Weighted cluster bounds for the Hubbard model of poly(2,5-pyrrolylene 2,5-thienylene)

An infinite chain of C8H5NS units is modelled by one π orbital on each of the sites A, B, C, D, F, G, L, M (carbon); E (NH); O (sulfur). Each cell's bonds, with the far end's cell offset in brackets, are of seven types:
  α: A–B, C–D, with t = 2.6
  β: F–G, L–M, with t = 2.6
  γ: B–C, with t = 2.2
  δ: D–F, M–A(1), with t = 2.2
  ζ: G–L, with t = 2.2
  θ: A–E, D–E, with t = 2.1
  ι: F–O, M–O, with t = 1.7
Coordination numbers are 3 for A, D, F and M, and 2 for B, C, E, G, L and O.

  H = −Σ_bonds t T_ij + Σ_sites [(U/2) q_i² + ε q_i],

with T_ij = Σ_σ (c†_iσ c_jσ + h.c.) and q_i = n_i − Z_i. Here U = 8; ε = 0, Z = 1 on A, B, C, D, F, G, L and M; ε = −1, Z = 2 on E; ε = 0, Z = 2 on O. Energies are in eV. There are n = 23/20 electrons per site, or 23/2 per cell (the neutral chain has 12 per cell, so it is doped), and e is the ground-state energy per site. How well do clusters of 2 to 7 sites, and stars, bound e from below?

Bounds are rounded outwards (lower ones down, upper ones up), and levels are rounded down unless marked “about”. Unless stated otherwise, gaps and percentages come from the printed numbers.

Single bonds. Sharing each site's terms equally among its bonds writes H − μ Σ q_i, with μ = 1.2, as a sum of two-site operators h.
  α, 2 per cell (1 = A, 2 = B): h = −2.6 T_12 + (4/3) q_1² + 2 q_2² − 0.4 q_1 − 0.6 q_2. Its lowest level, with two electrons, is −3.7959.
  β, 2 per cell (1 = F, 2 = G): the same h as α.
  γ, 1 per cell (1 = B, 2 = C): h = −2.2 T_12 + 2(q_1² + q_2²) − 0.6(q_1 + q_2). Its lowest level, with two electrons, is 2 − 0.4√146 ≥ −2.8333.
  δ, 2 per cell (1 = D, 2 = F): h = −2.2 T_12 + (4/3)(q_1² + q_2²) − 0.4(q_1 + q_2). Its lowest level, with two electrons, is 4/3 − (2/15)√1189 ≥ −3.2643.
  ζ, 1 per cell (1 = G, 2 = L): the same h as γ.
  θ, 2 per cell (1 = A, 2 = E): h = −2.1 T_12 + (4/3) q_1² + 2 q_2² − 0.4 q_1 − 1.1 q_2. Its lowest level, with two electrons, is −0.9356.
  ι, 2 per cell (1 = F, 2 = O): h = −1.7 T_12 + (4/3) q_1² + 2 q_2² − 0.4 q_1 − 0.6 q_2. Its lowest level, with three electrons, is −0.6851.
A cell has ⟨Σ q_i⟩ = −0.5, so e ≥ [2 × (−3.7959) + 2 × (−3.7959) − 2.8333 + 2 × (−3.2643) − 2.8333 + 2 × (−0.9356) + 2 × (−0.6851) − 1.2 × 0.5]/10 ≥ −3.1221.

Stars. Give each site its own terms, with μ = −0.5, and half of each of its bonds. Its neighbours then enter through a single orbital 2, with hopping ½√(Σt²).
  A and D: Σt² = 2.6² + 2.2² + 2.1², so h = −√4.0025 T_12 + 4 q_1² + 0.5 q_1, with lowest level −2.4840 at N = 2.
  B and C: Σt² = 2.6² + 2.2², so h = −√2.9 T_12 + 4 q_1² + 0.5 q_1, with lowest level −1.9601 at N = 2.
  E: Σt² = 2 × 2.1², so h = −√2.205 T_12 + 4 q_1² − 0.5 q_1, with lowest level −0.8622 at N = 2.
  F and M: Σt² = 2.6² + 2.2² + 1.7², so h = −√3.6225 T_12 + 4 q_1² + 0.5 q_1, with lowest level −2.3107 at N = 2.
  G and L: Σt² = 2.6² + 2.2², so h = −√2.9 T_12 + 4 q_1² + 0.5 q_1, with lowest level −1.9601 at N = 2.
  O: Σt² = 2 × 1.7², so h = −√1.445 T_12 + 4 q_1² + 0.5 q_1, with lowest level −0.7167 at N = 2.
So e ≥ [2 × (−2.4840) + 2 × (−1.9601) − 0.8622 + 2 × (−2.3107) + 2 × (−1.9601) − 0.7167 + 0.5 × 0.5]/10 ≥ −1.8759.

Upper bounds come from trial states. Uncorrelated sites, filled at random so as to minimize just the on-site terms, have energy 0.2. A Hartree–Fock state (local spins up to 0.29, hardly any net spin, densities that differ by up to 0.05 on equivalent sites) gives e ≤ −1.1565. Matrix-product states of bond dimension 16, 40 and 100 give e ≤ −1.4196, −1.4395 and −1.4430. A gap is the distance from a lower bound to −1.4430, relative to the energy 0.2 + 1.4430 = 1.6430 gained over the uncorrelated sites.

Anderson's clusters. Averaging a ground state over the lattice's symmetries keeps its energy and gives equivalent terms equal means. The equivalent sites are A ~ D, B ~ C, F ~ M and G ~ L. So if a cluster operator h has the same total coefficient, for each type of term, as one cell of H − μ Σ q_i, then 10e + 0.5μ = ⟨h⟩, which is at least the lowest level λ of h over all sectors of particle number and Sᶻ. Each bound has its own best μ, and a cluster's means refer to a mixture of the lowest states of h with the right density. Several clusters (I, II, …) may share h, and then their λ add. In equal sharing, each of them counts once for every symmetric copy that it has per cell. The table gives the lower bound on e when each total is shared equally, and when the shares are optimized. Sites are named by position, so B1 is site B of cell 1.
row | sites | shape | bonds | largest sector | equal weights | optimized | gap | seconds
(a) | A0 B0 C0; F0 G0 L0; D0 E0 F0; F0 G0 O0 | path; path; path; path | 1α 1γ; 1β 1ζ; 1δ 1θ; 1β 1ι | 9 | −2.3587 | −2.1917 | 46% | 0.4
(b) | A0 B0 C0; F0 G0 L0; D0 E0 F0; F0 M0 O0 | path; path; path; path | 1α 1γ; 1β 1ζ; 1δ 1θ; 2ι | 9 | −2.4571 | −2.2351 | 48% | 0.3
(c) | C0 D0 E0 F0; F0 G0 L0 O0; A0 B0 C0 D0 | star; path; path | 1α 1δ 1θ; 1β 1ζ 1ι; 2α 1γ | 36 | −2.0068 | −1.8502 | 25% | 0.3
(d) | C0 D0 E0 F0 G0; F0 G0 L0 M0 O0; A0 B0 C0 D0 E0 | tree; 5-ring; 5-ring | 1α 1β 1δ 1θ; 2β 1ζ 2ι; 2α 1γ 2θ | 100 | −1.8014 | −1.7061 | 16% | 0.7
(e) | B0 C0 D0 E0 F0; D0 F0 G0 L0 O0; A0 B0 C0 D0 E0 | tree; tree; 5-ring | 1α 1γ 1δ 1θ; 1β 1δ 1ζ 1ι; 2α 1γ 2θ | 100 | −1.8554 | −1.6888 | 15% | 0.8
(f) | C0 D0 E0 F0 G0 O0; B0 C0 D0 F0 G0 L0; A0 D0 E0 F0 M0 O0 | tree; path; path | 1α 1β 1δ 1θ 1ι; 1α 1β 1γ 1δ 1ζ; 1δ 2θ 2ι | 400 | −1.9924 | −1.7184 | 17% | 3
(g) | B0 C0 D0 E0 F0 G0 O0; C0 D0 F0 G0 L0 M0 O0; A0 B0 C0 D0 E0 F0 G0 | tree; 5-ring, two dangling sites; 5-ring, two dangling sites | 1α 1β 1γ 1δ 1θ 1ι; 1α 2β 1δ 1ζ 2ι; 2α 1β 1γ 1δ 2θ | 1225 | −1.7134 | −1.5616 | 7.2% | 8
(h) | B0 C0 D0 E0 F0 G0 O0; D0 F0 G0 L0 M0 O0 A1; M0 A1 B1 C1 D1 E1 F1 | tree; 5-ring, two dangling sites; 5-ring, two dangling sites | 1α 1β 1γ 1δ 1θ 1ι; 2β 2δ 1ζ 2ι; 2α 1γ 2δ 2θ | 1225 | −1.7529 | −1.5485 | 6.4% | 5
With equal weights (f) loses to some smaller cluster. Optimized, (d) with 5 sites beats every equal-weight row.

Number the sites as listed, from 1. Row (c) has bonds α 12, δ 24, θ 23 in I, β 12, ζ 23, ι 14 in II and α 12 34, γ 23 in III. In its certificate, at μ = −0.9, h is the sum over rows of the coefficient times the average of the operators.
operators | equal share | mean at equal shares (uncertified) | optimized coefficient, rounded
T_ij on α bonds, total −5.2:
  I: T_12 | 1/2 | 0.66 | −3.37
  III: T_12, T_34 | 1/2 | 1.11 | −1.83
q_i² on A and D, total 8:
  I: q_2² | 1/2 | 0.36 | 7.65
  III: q_1², q_4² | 1/2 | 0.16 | 0.35
q_i² on B and C, total 8:
  I: q_1² | 1/2 | 0.09 | 1.61
  III: q_2², q_3² | 1/2 | 0.32 | 6.39
q_i² on F and M, total 8:
  I: q_4² | 1/2 | 0.31 | 2.45
  II: q_1² | 1/2 | 0.39 | 5.55
q_i² on G and L, total 8:
  II: q_2² | 1/2 | 0.36 | 7.49
  II: q_3² | 1/2 | 0.19 | 0.51
q_i on A and D, total 1.8:
  I: q_2 | 1/2 | 0.0007 | 1.2
  III: q_1, q_4 | 1/2 | 0.00 | 0.6
q_i on B and C, total 1.8:
  I: q_1 | 1/2 | 0.02 | 0.64
  III: q_2, q_3 | 1/2 | 0.00 | 1.16
q_i on F and M, total 1.8:
  I: q_4 | 1/2 | 0.10 | 1.19
  II: q_1 | 1/2 | −0.10 | 0.61
q_i on G and L, total 1.8:
  II: q_2 | 1/2 | −0.005 | 1.93
  II: q_3 | 1/2 | −0.12 | −0.13
The terms that leave no choice add −4.4 T_24 − 4.2 T_23 + 4 q_3² − 0.1 q_3 on I; −5.2 T_12 − 2.2 T_23 − 3.4 T_14 + 4 q_4² + 0.9 q_4 on II; −2.2 T_23 on III.
With 0, 1, 2, … electrons the lowest levels are about 24.88, 9.96, −1.55, −5.56, −8.227, −8.223, −6.16, 1.74, 14.74 on I; 25.34, 11.89, 0.78, −4.92, −7.612, −7.609, −6.84, 2.24, 15.96 on II; 4.98, 0.001, −3.00, −3.119, −3.118, −2.48, −1.73, 2.38, 8.50 on III. The proved minima give e ≥ [−8.2273 − 7.6123 − 3.1187 + 0.9 × 0.5]/10 ≥ −1.8509. A separate certificate, not shown, has less rounded coefficients, and its own minima over all particle numbers give −1.8502. Equal weights let ⟨T_12⟩ in III exceed ⟨T_12⟩ in I by 0.45, and the optimum brings both to about 1.06.

Reweighting (c) gains 0.1566, or 28% of its gap at equal weights. By the unrounded bounds of separate runs, reweighting only q_i² gives 78% of that gain, only q_i gives 8% and only T_ij gives 7%. Reweighting all but q_i² gives 13%, all but q_i gives 91% and all but T_ij gives 89%.

The gap 0.4072 of (c) splits among the terms of H by the difference of their uncertified means:
term | coefficient per site | mean in the bound | in the best trial state | part of the gap
T_ij on α bonds | −0.52 | 1.057 | 1.251 | −0.101
T_ij on β bonds | −0.52 | 1.481 | 1.264 | 0.113
T_ij on γ bonds | −0.22 | 1.372 | 0.968 | 0.089
T_ij on δ bonds | −0.44 | 1.362 | 0.786 | 0.253
T_ij on ζ bonds | −0.22 | 0.881 | 0.941 | −0.013
T_ij on θ bonds | −0.42 | 0.695 | 0.603 | 0.039
T_ij on ι bonds | −0.34 | 0.746 | 0.565 | 0.062
q_i² on A and D | 0.8 | 0.340 | 0.308 | −0.026
q_i² on B and C | 0.8 | 0.276 | 0.281 | 0.004
q_i² on E | 0.4 | 0.129 | 0.165 | 0.014
q_i² on F and M | 0.8 | 0.309 | 0.301 | −0.006
q_i² on G and L | 0.8 | 0.288 | 0.279 | −0.007
q_i² on O | 0.4 | 0.191 | 0.149 | −0.017
q_i on E | −0.1 | −0.125 | −0.159 | 0.003

Result: −1.5485 ≤ e ≤ −1.4430 eV, a gap of 6.4%. The lower bound comes from row (h), by a separate certificate that is not shown. The best mean-field energy found, −1.1565, is too high by 0.2865 to 0.3920.